The anatomy of a DQG certificate for HCS⁺, (8e, 8o)

The model geometry is linear, with these bond lengths in Å: C–S 1.48; C–H 1.10. H is the Coulomb Hamiltonian of 8 electrons in the 8 natural orbitals of a ¹A₁ CASSCF/cc-pVDZ solution, with 7 inner orbitals (5 a₁, 1 b₁, 1 b₂) kept full. This finite model is defined by its integrals in double precision, and its lower bounds say nothing about the continuum.

Orbitals (C2v labels; main atomic weights):
1 (a₁): σ(C–H); H 1s 36%, C 2p 34%
2 (a₁): σ(C–S); S 3p 52%, C 2s 24%
3 (b₁), 4 (b₂): π(C–S); S 3p 59%, C 2p 40%
5 (b₁), 6 (b₂): π*(C–S); C 2p 59%, S 3p 39%
7 (a₁): σ*(C–S, C–H); C 2s 40%, S 3p 29%
8 (a₁): σ*(C–S, C–H); H 1s 44%, C 2p 34%

The determinant Φ with occupations |22220000⟩ lies at −435.6293 hartree. E is H's lowest singlet eigenvalue, in millihartree (mEh) from there, and −E will be called the correlation energy. Which spin and symmetry blocks of the D, Q and G conditions carry the lower bound, and which squares hold its slack?

Energy bounds are rounded outwards (lower ones down, upper ones up). The gaps and percentages that follow come from the printed numbers, except the channels' shares in Φ and Ψ, which are rounded to add up to 100%.

⟨H⟩ is linear in the one- and two-electron density matrices (the moments), so its minimum under conditions that every state obeys is a lower bound, here certified in interval arithmetic. The minimizing moments are called the optimum. With annihilators a, occupations n = a†a and their total N, ⟨B†B⟩ ≥ 0 for any linear combination B of monomials aa (D), a†a† (Q) or a†a (G). For aaa (T1) or a†aa (T2), the three-electron terms cancel in ⟨B†B + BB†⟩ ≥ 0. T2′ is ⟨B†B + CC†⟩ ≥ 0, where C is of type a†aa and B adds single annihilators to it. The moments are spin-invariant, and obey the sum rules ⟨X(N − 8)⟩ = ⟨XS_z⟩ = 0 for X = 1 or a†a. So the 8 electrons form 10 singlet and 18 triplet pairs, as do the 8 holes. The singlet operators are P(p,q) = (a_p↑a_q↓ + a_q↑a_p↓)/√2, P(p,p) = a_p↑a_p↓ and C(p,q) = (a†_p↑a_q↑ + a†_p↓a_q↓)/√2, and the triplets are represented by R(p,q) = a_p↑a_q↑ and M(p,q) = a†_p↑a_q↓. Each condition thus splits into a singlet and a triplet channel, which are matrices with a row for each operator.

Full CI (492 ¹A₁ functions) gives a state Ψ with the leading weights |22220000⟩ 0.908, |22111100⟩ 0.021, |22022000⟩ 0.017, |22200200⟩ 0.017, |21121010⟩ 0.0060, |21210110⟩ 0.0060 and occupations 1.977, 1.974, 1.928, 1.928, 0.074, 0.074, 0.027, 0.018. Ψ proves E ≤ −133.653 and is numerically exact, so a lower bound's gap to that is its own slack. DQG gives E ≥ −151.34 in 0.2 s, a gap of 17.687 mEh, or 13% of the correlation energy.

The multipliers found write H − L = Σ w B†B, with L the bound and w ≥ 0 in mEh, up to the sum rules and the spin average. So in Φ the squares add up to −L = 151.34 mEh. These are the largest, with the leading terms of each normalized B (all such details are uncertified).
block | terms of B that annihilate Φ | its other terms | w | ⟨B†B⟩ in Φ | product
G singlet A₁ | 0.55 C(2,7) − 0.38 C(3,5) + 0.38 C(4,6) + … | 0.27 C(1,1) − 0.17 C(5,3) + 0.17 C(6,4) − 0.10 C(3,3) − 0.10 C(4,4) + … | 1280 | 0.072 | 92.2
G triplet A₁ | 0.76 M(1,8) − 0.47 M(1,7) − 0.26 M(1,1) + … | −0.08 M(8,1) − 0.06 M(5,3) + 0.06 M(6,4) + 0.06 M(7,1) + 0.01 M(8,2) + … | 551 | 0.017 | 9.37
Q singlet A₁ | 0.62 P†(1,1) + 0.58 P†(2,2) + 0.31 P†(1,2) + … | 0.10 P†(5,5) + 0.10 P†(6,6) + 0.06 P†(8,8) + 0.06 P†(7,7) | 320 | 0.027 | 8.64
G singlet A₁ | 0.63 C(1,8) − 0.50 C(1,7) − 0.31 C(7,8) + … | 0.33 C(1,1) − 0.19 C(2,2) − 0.07 C(3,3) − 0.07 C(4,4) + 0.07 C(8,1) + … | 827 | 0.0093 | 7.69
That is 78% of the sum.

In Ψ they add up to the gap, and the bound would be exact if every B annihilated Ψ. These are the largest there.
block | terms of B that annihilate Φ | its other terms | w | ⟨B†B⟩ in Ψ | product
G singlet A₁ | 0.55 C(2,7) − 0.38 C(3,5) + 0.38 C(4,6) + … | 0.27 C(1,1) − 0.17 C(5,3) + 0.17 C(6,4) − 0.10 C(3,3) − 0.10 C(4,4) + … | 1280 | 0.0014 | 1.79
G singlet B₁ | 0.52 C(2,5) + 0.43 C(5,7) − 0.38 C(3,7) + … | 0.05 C(5,1) + 0.04 C(5,2) − 0.03 C(7,3) + 0.02 C(8,3) | 372 | 0.0035 | 1.30
G singlet B₂ | 0.52 C(2,6) + 0.43 C(6,7) + 0.38 C(4,7) + … | 0.05 C(6,1) + 0.04 C(6,2) + 0.03 C(7,4) − 0.02 C(8,4) | 372 | 0.0035 | 1.30
G triplet A₁ | 0.56 M(1,1) + 0.46 M(1,2) − 0.41 M(8,8) + … | −0.04 M(5,3) + 0.04 M(6,4) + 0.02 M(7,2) + … | 185 | 0.0047 | 0.870
That is 30% of the sum.

Each channel's share of those two sums, over all its squares before rounding, and the bound without it:
channel | rows | in Φ | in Ψ | E ≥ without it | factor on the gap
D singlet | 36 | 6% | 6% | −155.8 | ×1.25
D triplet | 28 | < 1% | 4% | −152.24 | ×1.05
Q singlet | 36 | 7% | 9% | −157.1 | ×1.33
Q triplet | 28 | < 1% | 5% | −151.74 | ×1.02
G singlet | 64 | 74% | 57% | −820 | ×38.8
G triplet | 64 | 13% | 19% | −161.0 | ×1.55

Without the G singlet, the optimum violates G, for example on orbitals 3, 4 [π(C–S)] and 5, 6 [π*(C–S)]. Take B₁ = a†₆↑a₄↑, B₂ = a†₆↓a₄↓ and B₃ = a†₃↑a₅↑.
rounded mean of | Ψ | optimum
B₁†B₁ = n₄↑(1−n₆↑) = n₄↑ − n₄↑n₆↑ | 0.960 | 0.841
B₂†B₂ = n₄↓(1−n₆↓) = n₄↓ − n₄↓n₆↓ | 0.960 | 0.841
B₃†B₃ = (1−n₃↑)n₅↑ = n₅↑ − n₃↑n₅↑ | 0.034 | 0.146
B₁†B₂ = a†₄↑a₆↑a†₆↓a₄↓ = −a†₄↑a†₆↓a₆↑a₄↓ | 0.011 | 0.005
B₁†B₃ = a†₄↑a₆↑a†₃↑a₅↑ = a†₃↑a†₄↑a₆↑a₅↑ | 0.049 | 0.350
B₂†B₃ = a†₄↓a₆↓a†₃↑a₅↑ = a†₃↑a†₄↓a₆↓a₅↑ | 0.084 | 0.348
For B = B₁ + B₂ − 2B₃, the last column gives ⟨B†B⟩ = 0.841 + 0.841 + 4×0.146 + 2×0.005 − 4×0.350 − 4×0.348 = −0.516, against 1.546 in Ψ.

Without the G triplet, the optimum violates G, for example on orbitals 2 [σ(C–S)] and 7, 8 [σ*(C–S, C–H)]. Take B₁ = a†₈↑a₇↓, B₂ = a†₂↑a₂↓ and B₃ = a†₇↑a₈↓.
rounded mean of | Ψ | optimum
B₁†B₁ = n₇↓(1−n₈↑) = n₇↓ − n₇↓n₈↑ | 0.0112 | 0.0081
B₂†B₂ = (1−n₂↑)n₂↓ = n₂↓ − n₂↑n₂↓ | 0.0089 | 0.0061
B₃†B₃ = (1−n₇↑)n₈↓ = n₈↓ − n₇↑n₈↓ | 0.0066 | 0.0041
B₁†B₂ = a†₇↓a₈↑a†₂↑a₂↓ = a†₂↑a†₇↓a₈↑a₂↓ | −0.0026 | −0.0043
B₁†B₃ = a†₇↓a₈↑a†₇↑a₈↓ = −a†₇↑a†₇↓a₈↓a₈↑ | −0.0028 | −0.0055
B₂†B₃ = a†₂↓a₂↑a†₇↑a₈↓ = a†₂↓a†₇↑a₈↓a₂↑ | −0.0026 | −0.0043
For B = B₁ + B₂ + B₃, the last column gives ⟨B†B⟩ = 0.0081 + 0.0061 + 0.0041 − 2×0.0043 − 2×0.0055 − 2×0.0043 = −0.0099, against 0.0107 in Ψ.

Without the Q singlet, the optimum violates Q, for example on orbitals 1 [σ(C–H)], 4 [π(C–S)] and 6 [π*(C–S)]. Take B₁ = a†₆↑a†₆↓, B₂ = a†₄↑a†₄↓ and B₃ = a†₁↑a†₁↓.
rounded mean of | Ψ | optimum
B₁†B₁ = (1−n₆↑)(1−n₆↓) = 1 − n₆↑ − n₆↓ + n₆↑n₆↓ | 0.947 | 0.945
B₂†B₂ = (1−n₄↑)(1−n₄↓) = 1 − n₄↑ − n₄↓ + n₄↑n₄↓ | 0.021 | 0.021
B₃†B₃ = (1−n₁↑)(1−n₁↓) = 1 − n₁↑ − n₁↓ + n₁↑n₁↓ | 0.008 | 0.013
B₁†B₂ = a₆↓a₆↑a†₄↑a†₄↓ = a†₄↑a†₄↓a₆↓a₆↑ | −0.134 | −0.154
B₁†B₃ = a₆↓a₆↑a†₁↑a†₁↓ = a†₁↑a†₁↓a₆↓a₆↑ | −0.018 | −0.074
B₂†B₃ = a₄↓a₄↑a†₁↑a†₁↓ = a†₁↑a†₁↓a₄↓a₄↑ | 0.003 | −0.005
For B = B₁ + 4B₂ + 3B₃, the last column gives ⟨B†B⟩ = 0.945 + 16×0.021 + 9×0.013 − 8×0.154 − 6×0.074 − 24×0.005 = −0.398, against 0.247 in Ψ.

Without the D singlet, the optimum violates D, for example on orbitals 3 [π(C–S)], 5 [π*(C–S)] and 8 [σ*(C–S, C–H)]. Take B₁ = a₃↓a₃↑, B₂ = a₅↓a₅↑ and B₃ = a₈↓a₈↑.
rounded mean of | Ψ | optimum
B₁†B₁ = n₃↑n₃↓ | 0.948 | 0.944
B₂†B₂ = n₅↑n₅↓ | 0.021 | 0.022
B₃†B₃ = n₈↑n₈↓ | 0.004 | 0.003
B₁†B₂ = a†₃↑a†₃↓a₅↓a₅↑ | −0.134 | −0.150
B₁†B₃ = a†₃↑a†₃↓a₈↓a₈↑ | −0.004 | −0.022
B₂†B₃ = a†₅↑a†₅↓a₈↓a₈↑ | 0.002 | −0.009
For B = B₁ + 4B₂ + 3B₃, the last column gives ⟨B†B⟩ = 0.944 + 16×0.022 + 9×0.003 − 8×0.150 − 6×0.022 − 24×0.009 = −0.225, against 0.272 in Ψ.

Without the D triplet, the optimum violates D, for example on orbitals 1 [σ(C–H)] and 7, 8 [σ*(C–S, C–H)]. Take B₁ = a₇↑a₁↑ and B₂ = a₈↑a₁↑.
rounded mean of | Ψ | optimum
B₁†B₁ = n₁↑n₇↑ | 0.0100 | 0.0087
B₂†B₂ = n₁↑n₈↑ | 0.0025 | 0.0008
B₁†B₂ = n₁↑a†₇↑a₈↑ | 0.0038 | 0.0041
In the last column the cross term's size exceeds the Cauchy–Schwarz limit √(0.0087×0.0008) = 0.0026. For B = B₁ − 2B₂, ⟨B†B⟩ = 0.0087 + 4×0.0008 − 4×0.0041 = −0.0045, against 0.0048 in Ψ.

Dropping a single symmetry block of G gives these lower bounds, and factors on the gap.
symmetry | rows | singlet | triplet
A₁ | 24 | −820 (×38.8) | −160.3 (×1.51)
A₂ | 8 | −154.7 (×1.19) | −151.58 (×1.01)
B₁ | 16 | −159.3 (×1.45) | −151.40 (×1.00)
B₂ | 16 | −159.3 (×1.45) | −151.40 (×1.00)

Adding three-index channels to DQG, one at a time:
added | rows | E ≥ | gap closed | seconds
T1 doublet | 168 | −139.84 | 65% | 0.4
T1 quartet | 56 | −148.26 | 17% | 0.2
T2′ doublet | 520 | −134.674 | 94% | 1.6
T2′ quartet | 224 | −140.93 | 59% | 0.4
all four | 968 | −134.674 | 94% | 2.2